The spinless Salpeter equation for a particle of mass 1 in an algebraic well

In the continuum in three dimensions (ħ = c = 1), H = √(p² + 1) + V(r), with V = −1.2/(1 + 0.1r²)². Bound the lowest level E for ℓ = 0 and 1. Gaps are relative to the binding energy below 1.

Bounds are rounded outwards (lower ones down, upper ones up). Gaps and other percentages come from the printed numbers.

Two local substitutes for the root give lower bounds. One is Herbst's inequality, which in the sector ℓ is |p| ≥ C/r with C = 2Γ(ℓ/2 + 1)²/Γ(ℓ/2 + ½)². It's applied after √(p² + 1) ≥ s|p| + √(1 − s²) for any s in [0, 1]. The other uses that the square root is operator monotone: for any φ(r), 1 + p² ≥ M = 1 + φ′ + (2ℓ + 2)φ/r − φ², so H ≥ V + √M if M ≥ 0. From above, the root lies below each tangent (1 + p² + μ²)/(2μ), which gives a Schrödinger operator, and Ritz's method can take it exactly in momentum space. All bounds are proved in interval arithmetic. Brackets show the gap to the best bound on the other side.

For ℓ = 0, where the binding energy is about 0.477 (uncertified):
- With C = 2/π and s = 0.55, V + 0.55C/r ≥ −0.6417, with its minimum at r ≈ 0.99, and the mass adds about 0.8352, so E ≥ 0.193 (69%).
- φ = 0.88r/√(1 + r²) gives M = 1 + 2.64/√(1 + r²) − 0.7744r²/(1 + r²) − 0.88r²/(1 + r²)^(3/2) and E ≥ 0.457 (14%), tightest at r ≈ 1.3.
- φ = 0.5r/√(1 + r²) + 0.287r e^(−0.2r) gives M = 1 + 0.861e^(−0.2r) − 0.0574r e^(−0.2r) + 1.5/√(1 + r²) − 0.082369r²e^(−0.4r) − 0.287r²e^(−0.2r)/√(1 + r²) − 0.25r²/(1 + r²) − 0.5r²/(1 + r²)^(3/2) and E ≥ 0.485 (8.0%), tightest at r ≈ 1.2 and 6.5.
- The best φ solves a Klein–Gordon problem: a validated node count shows 1 + p² ≥ max(0.5184 − V, 0)², so E ≥ 0.5184 (1.0%).
- The nonrelativistic tangent μ = 1 adds 1 to the level of p²/2 + V, at most −0.41983, so E ≤ 0.5802 (13%).
- The tangent μ = 1.3 adds about 1.03462 to the level of p²/2.6 + V, at most −0.48992, so E ≤ 0.5447 (5.5%).
- The radial function e^(−0.88r) has ⟨V⟩ ≈ −0.75301 and ⟨p²⟩ = 0.7744, so Jensen's inequality would put its kinetic term below 1.33207. Its momentum density, ∝ p²/(p² + 0.7744)⁴, gives about 1.29025, so E ≤ 0.5373 (4.0%).
- Polynomials of 4, 6 and 8 terms times e^(−2r) give E ≤ 0.524268, 0.523185 and 0.523164 (1.8 s).
So 0.5184 ≤ E ≤ 0.523164, a gap of 1.0%. The last Ritz step gained 0.44% of that.

For ℓ = 1, where the binding energy is about 0.150 (uncertified):
- With C = π/2 and s = 0.69, V + 0.69C/r ≥ −0.0848, with its minimum at r ≈ 1.7, and the mass adds about 0.7238, so E ≥ 0.639 (141%).
- φ = 3.5r/(4 + r²) gives M = 1 + 17.5/(4 + r²) − 19.25r²/(4 + r²)² and E ≥ 0.791 (40%), tightest at r ≈ 2.2.
- φ = 2r/(4 + r²) + 5.3r/(25 + r²) gives M = 1 + 10/(4 + r²) + 26.5/(25 + r²) − 8r²/(4 + r²)² − 21.2r²/((25 + r²)(4 + r²)) − 38.69r²/(25 + r²)² and E ≥ 0.8418 (5.6%), tightest at r ≈ 2.0.
- The best φ gives E ≥ 0.8475 (1.8%).
- The nonrelativistic tangent μ = 1 adds 1 to the level of p²/2 + V, at most −0.09122, so E ≤ 0.9088 (41%).
- The tangent μ = 1.33 adds about 1.04094 to the level of p²/2.66 + V, at most −0.16954, so E ≤ 0.8714 (16%).
- The radial function r e^(−0.93r) has ⟨V⟩ ≈ −0.48364 and ⟨p²⟩ = 0.8649, so Jensen's inequality would put its kinetic term below 1.36562. Its momentum density, ∝ p⁴/(p² + 0.8649)⁶, gives about 1.33651, so E ≤ 0.8529 (3.6%).
- Polynomials of 4, 6 and 8 terms times r e^(−1.5r) give E ≤ 0.851058, 0.850297 and 0.850252 (1.5 s).
So 0.8475 ≤ E ≤ 0.850252, a gap of 1.8%. The last Ritz step gained 1.6% of that.

The step from ℓ = 0 to ℓ = 1 is therefore between 0.3243 and 0.3319.